Bose–Hubbard model on the square-kagome lattice at filling 1

Each site of the infinite square-kagome lattice (a square array of squares of A sites, whose facing sides form triangles with a shared tip B) holds any number of bosons, n = b†b. An A site (2/3 of all) has 2 square bonds and 2 tip bonds, and a B site has 4 tip bonds.
H = −Σ_square K_ij − 2 Σ_tip K_ij + Σ u_i, with K_ij = b_i†b_j + h.c. and u = 15n(n − 1), to which B sites add −16n.
Bound e, the lowest energy per site at mean density ⟨n⟩ = 1.

Bounds and percentage ranges are rounded outwards (lower ends down, upper ends up). Gaps and other percentages come from the printed numbers.

Anderson's bound writes H as a sum of overlapping cluster Hamiltonians h, each at least its lowest level. A chemical potential handles the density: replacing u by v = u − 10n shifts e by −10. Each h conserves N = Σ n, so small N can be diagonalized (levels at or near the minimum are rounded down, to certified floors). For the tail of large N, h is bounded by a sum of one-site floors, since ±K_ij ≤ n_i + n_j.
A square bond has h = −K₁₂ + (1/6)(v₁ + v₂). On |1, 1⟩, |2, 0⟩ (symmetrized) it is [−10/3, −2; −2, 5/3]. For N = 0…2 the lowest levels are 0, −2.667, −4.0349. For whole n the floor is 2.5n² − (31/6)n ≥ 2n − 14/3 on each end, so h ≥ 2N − 28/3, which is at least −3.3334 from N = 3 on.
A tip bond, from A to B, has h = −2K₁₂ + (1/3)v₁ + ¼v₂. On |0, 2⟩, |1, 1⟩, |2, 0⟩ it is [−11/2, −2√2, 0; −2√2, −59/6, −2√2; 0, −2√2, 10/3]. For N = 0…3 the lowest levels are 0, −7.468, −11.6645, −11.632. For whole n the floor is 5n² − (31/3)n ≥ 5n − 32/3 on A and 3.75n² − 12.25n ≥ 5n − 19.5 on B, so h ≥ 5N − 181/6, which is at least −10.1667 from N = 4 on.
So e ≥ 10 + 2/3 × (−4.0349) + 4/3 × (−11.6645) ≥ −8.243.

For the star of bonds around an A site, let h be 0.5u − 3.48n at the centre, plus the mean of 0.11u − 0.84n − K over its 2 square neighbours, plus the mean of 0.12u − 0.86n − 1.44K over its 2 tip neighbours. For N = 0…10 the lowest levels are 0, −4.014, −5.77, −7.147, −7.843, −8.284, −8.2923, −7.865, −6.959, −5.706, −4.009. For whole n the floor is 7.5n² − 13.42n ≥ 1.5n − 7.42 on the centre, 0.825n² − 1.745n ≥ 1.5n − 3.19 on each of 2 tips and 0.9n² − 3.01n ≥ 1.5n − 5.43 on each of 2 tips, so h ≥ 1.5N − 24.66, which is at least −8.16 from N = 11 on.
For the star of bonds around a B site, let h be 0.76u − 3.53n at the centre, plus the mean of 0.78u − 1.86n − 5.12K over its 4 tip neighbours. For N = 0…7 the lowest levels are 0, −16.109, −18.224, −19.616, −20.367, −20.364, −18.21, −14.475. For whole n the floor is 11.4n² − 32.21n ≥ 3n − 24.82 on the centre and 2.925n² − 4.67n ≥ 3n − 4.745 on each of 4 tips, so h ≥ 3N − 43.8, which is at least −19.8 from N = 8 on.
The stars add up to H with u replaced by u − 5.25n, so e ≥ 5.25 + 2/3 × (−8.2923) + 1/3 × (−20.367) ≥ −7.068.

Trial states bound e from above. The best Gutzwiller product of one-site states that was found has probabilities P(0), P(1), … ≈ 0.174, 0.781, 0.045, <0.001, … with |⟨b⟩| = 0.64 on A, and 0.025, 0.703, 0.264, 0.008, <0.001, … with |⟨b⟩| = 0.82 on B. From its unrounded amplitudes, on-site energy −2.8865 and hopping −3.3583 give e ≤ −6.244. Products of clusters of 2 sites, holding 1/4 of the square bonds and 1/4 of the tip bonds, give −6.320. Those of 3 sites, holding 1/2 of the square bonds and 1/2 of the tip bonds, give −6.419. Those of 4 sites, holding 3/8 of the square bonds and 9/16 of the tip bonds, give −6.433.

In the table, a cluster's bonds first have equal weights within a class, each with its share of its ends. Then each u, n and bond gets its own weight. The chemical potential is optimized for every entry. Sectors up to the listed N (lower for a row's smaller clusters) are certified one by one, on symmetric states, which hold the lowest level by Perron–Frobenius. A double star is a bond and every bond that touches it. A star's rim is the bonds among its tips. 'With all neighbours' adds every adjacent site, and all bonds among them. Gaps from the reweighted bounds to −6.433 are relative to T = 3.38, the size of the hopping energy in the cluster product.
clusters | sites | N ≤ | states in the largest sector | e ≥ (equal) | e ≥ (reweighted) | gap | seconds
bonds | 2, 2 | 24 | 25 | −8.241 | −8.073 | 49% | 0.2
triangles | 3 | 7 | 20 | −7.690 | −7.690 | 37% | 0.04
4-rings + tip bonds | 4, 2 | 8 | 29 | −8.058 | −7.928 | 44% | 0.07
stars | 5, 5 | 10 | 336 | −7.167 | −7.062 | 19% | 0.5
stars with their rims | 5, 5 | 10 | 511 | −7.231 | −7.060 | 19% | 0.7
double stars | 7, 7 | 17 | 57882 | −7.057 | −6.947 | 15% | 100
bonds with all neighbours | 7, 7 | 14 | 22716 | −7.118 | −6.947 | 15% | 28

For the bonds with all neighbours, leaving the weights of n, of u or of the bonds unoptimized gives −7.015, −7.045 or −7.074. With all weights free, also making equivalent sites agree on every P(n) up to n = 4 is inconclusive, as that search ended with a weaker bound. Thus −6.947 ≤ e ≤ −6.433, and the Gutzwiller bound is too high by 5.5% to 21% of T.

With the hopping scaled by s, using reweighted stars with their rims:
s | e ≥ | Gutzwiller e ≤ | its largest |⟨b⟩|
1/4 | −5.412 | −5.333 | 0
1/2 | −5.691 | −5.333 | 0
3/4 | −6.237 | −5.554 | 0.65
5/4 | −8.100 | −7.188 | 0.90
3/2 | −9.287 | −8.288 | 0.95
2 | −11.932 | −10.777 | 1.01
As e is concave in s, the true hopping energy at s = 1 is at least (−11.932 + 6.433)/1 = −5.499 and at most (−6.433 + 5.691)/0.5 = −1.484.